Bounds on He₄⁶⁺ (line with spacings R, 2R/3 and R, R = 1.25 bohr) carried over from other molecules

Two electrons move in the continuum around fixed nuclei: He(1), He(2), He(3) and He(4) lie on a line in that order, with spacings R, 2R/3 and R, where R = 1.25. In atomic units Ĥ = h₁ + h₂ + 1/r₁₂, with h = −∇²/2 − 2/r_He(1) − 2/r_He(2) − 2/r_He(3) − 2/r_He(4). Energies omit the nuclear repulsion, 4/0.8333 + 2·4/1.25 + 2·4/2.0833 + 4/3.3333 ≈ 16.240. The point group is D∞h, of whose rotations about the z axis only multiples of 45° are used to sort the states. How well do certified results for other charges and sizes bound the energy E of its lowest singlet and triplet, with no new integral?

Bounds are rounded outwards (lower ones down, upper ones up), with L/κ and its weighted sum rounded down and the cost of missing charge up. Percentages come from the printed numbers.

Let another molecule have the certified lower bound L, and fit on some of these centres when enlarged κ times. Scaling gives κT − ΣZ/r + 1/r₁₂ ≥ L/κ with its charges Z, where T is the kinetic energy. Averaging over equivalent placings shares those charges out. From a library of solved molecules of comparable charge and size, a linear program picks some, with weights w that use no more repulsion than Ĥ has (Σw ≤ 1), and leave a share t = 1 − Σwκ ≥ 0 of T. If charges totalling z are missing once w is rounded down, they and tT are bounded like a hydrogenic atom, which costs z²/t for singlets and 5z²/(8t) for triplets. Then E is at least Σ wL/κ less that cost. Each row names a molecule, its charges and the centres that it is put on, and κ is the first two centres' distance here over that in the molecule (rounded up if irrational).

singlets of diatomics | L | κ | Z at He(1) | Z at He(2) | L/κ | w
Li₂⁴⁺ (3, 3) on He(1), He(3) | −10.670 | 2.083333/3 ≈ 25/36 | 1.5 | 1.5 | −15.365 | 2/3
C₂¹⁰⁺ (6, 6) on He(1), He(3) | −44.857 | 2.083333/1.25 ≈ 5/3 | 3 | 3 | −26.915 | 4/15
C₂¹⁰⁺ (6, 6) on He(1), He(3) | −43.354 | 2.083333/1.5 ≈ 25/18 | 3 | 3 | −31.215 | 1/15
weighted sum |  | 1 | 2 | 2 | −19.5017 | 1

No charge is missing, so E ≥ −19.5017.

singlets of up to three centres | L | κ | Z at He(1) | Z at He(2) | L/κ | w
He₂H³⁺ (2, 1, 2) on He(2), He(3), He(4) | −6.413 | 0.833333/1.25 ≈ 2/3 | 1 | 1.5 | −9.620 | 0.18
Li₂He⁶⁺ (3, 2, 3) on He(2), He(3), He(4) | −14.731 | 0.833333/1 ≈ 5/6 | 1.5 | 2.5 | −17.678 | 0.676
B₂⁸⁺ (5, 5) on He(1), He(3) | −34.558 | 2.083333/1 ≈ 25/12 | 2.5 | 2.5 | −16.588 | 0.015
C₂¹⁰⁺ (6, 6) on He(1), He(4) | −43.354 | 3.333333/1.5 ≈ 20/9 | 6 | 0 | −19.510 | 0.127
weighted sum |  | 7177/7200 | 1.9935 | 1.9975 | −16.4086 | 0.998

With z = 2·0.0065 + 2·0.0025 and t = 23/7200, E ≥ −16.4086 − 0.1015 = −16.5101.

singlets of up to four centres | L | κ | Z at He(1) | Z at He(2) | L/κ | w
He₃H⁵⁺ (2, 2, 2, 1) on He(1), He(2), He(3), He(4) | −12.062 | 1.25/1.25 = 1 | 1.5 | 2 | −12.062 | 4/9
Li₃He⁹⁺ (3, 3, 2, 3) on He(1), He(2), He(3), He(4) | −23.283 | 1.25/1 = 1.25 | 3 | 2.5 | −18.627 | 4/9
weighted sum |  | 1 | 2 | 2 | −13.6396 | 8/9

No charge is missing, so E ≥ −13.6396. From above, the library's best singlet trial function for this shape, that of Li₄¹⁰⁺ (3, 3, 3, 3) on He(1), He(2), He(3), He(4), with κ = 1.5625, has T ≤ 11.465, 1/r₁₂ ≤ 1.893 and Σ1/r ≥ 2.063 at He(1)/He(4) and 5.431 at He(2)/He(3), so E ≤ 11.465/1.5625² + (1.893 − 4·2.063 − 4·5.431)/1.5625 ≤ −13.277.

triplets of diatomics | L | κ | Z at He(1) | Z at He(2) | L/κ | w
Li₂⁴⁺ (3, 3) on He(1), He(3) | −10.670 | 2.083333/3 ≈ 25/36 | 1.5 | 1.5 | −15.365 | 2/3
C₂¹⁰⁺ (6, 6) on He(1), He(3) | −44.837 | 2.083333/1.25 ≈ 5/3 | 3 | 3 | −26.903 | 4/15
C₂¹⁰⁺ (6, 6) on He(1), He(3) | −43.352 | 2.083333/1.5 ≈ 25/18 | 3 | 3 | −31.214 | 1/15
weighted sum |  | 1 | 2 | 2 | −19.4984 | 1

No charge is missing, so E ≥ −19.4984.

triplets of up to three centres | L | κ | Z at He(1) | Z at He(2) | L/κ | w
He₃⁴⁺ (2, 2, 2) on He(2), He(3), He(4) | −8.184 | 0.833333/1.25 ≈ 2/3 | 1 | 2 | −12.276 | 9/26
Li₂He⁶⁺ (3, 2, 3) on He(2), He(3), He(4) | −14.622 | 0.833333/1 ≈ 5/6 | 1.5 | 2.5 | −17.547 | 2/13
Li₃⁷⁺ (3, 3, 3) on He(2), He(3), He(4) | −19.172 | 0.833333/0.8 ≈ 25/24 | 1.5 | 3 | −18.406 | 4/13
B₂⁸⁺ (5, 5) on He(1), He(4) | −29.508 | 3.333333/2 ≈ 5/3 | 5 | 0 | −17.705 | 5/26
weighted sum |  | 1 | 2 | 2 | −16.0172 | 1

No charge is missing, so E ≥ −16.0172.

triplets of up to four centres | L | κ | Z at He(1) | Z at He(2) | L/κ | w
He₂H₂⁴⁺ (1, 2, 2, 1) on He(1), He(2), He(3), He(4) | −8.540 | 1.25/1.5 = 5/6 | 1 | 2 | −10.248 | 2/15
Li₃He⁹⁺ (3, 3, 2, 3) on He(1), He(2), He(3), He(4) | −21.789 | 1.25/1 = 1.25 | 3 | 2.5 | −17.432 | 4/15
Li₄¹⁰⁺ (3, 3, 3, 3) on He(1), He(2), He(3), He(4) | −28.808 | 1.25/0.8 = 1.5625 | 3 | 3 | −18.438 | 16/45
weighted sum |  | 1 | 2 | 2 | −12.5707 | 34/45

No charge is missing, so E ≥ −12.5707. From above, the library's best triplet trial function for this shape, that of Li₄¹⁰⁺ (3, 3, 3, 3) on He(1), He(2), He(3), He(4), with κ = 1.5625, has T ≤ 12.045, 1/r₁₂ ≤ 1.054 and Σ1/r ≥ 2.575 at He(1)/He(4) and 4.408 at He(2)/He(3), so E ≤ 12.045/1.5625² + (1.054 − 4·2.575 − 4·4.408)/1.5625 ≤ −12.268.

Solving this system directly shows the losses. In brackets is each bound's distance from the direct upper bound, relative to the ionization energy (the ion's ground energy, from a separate trial function, less this level's upper bound: −7.284 + 13.290 = 6.006 for ¹Σg⁺, −7.284 + 12.276 = 4.992 for ³Σu⁺):

spin | direct enclosure | direct, without electron repulsion | carried lower bounds | carried upper bound
singlet | [−13.2902230, −13.2902082] | −14.570 (21%) | −19.5017 (103%), −16.5101 (54%), −13.6396 (5.8%) | −13.277 (0.22%)
triplet | [−12.2766793, −12.2766360] | −12.977 (14%) | −19.4984 (145%), −16.0172 (75%), −12.5707 (5.9%) | −12.268 (0.17%)

The carried bounds alone put the triplet at least 0.7063 above the singlet.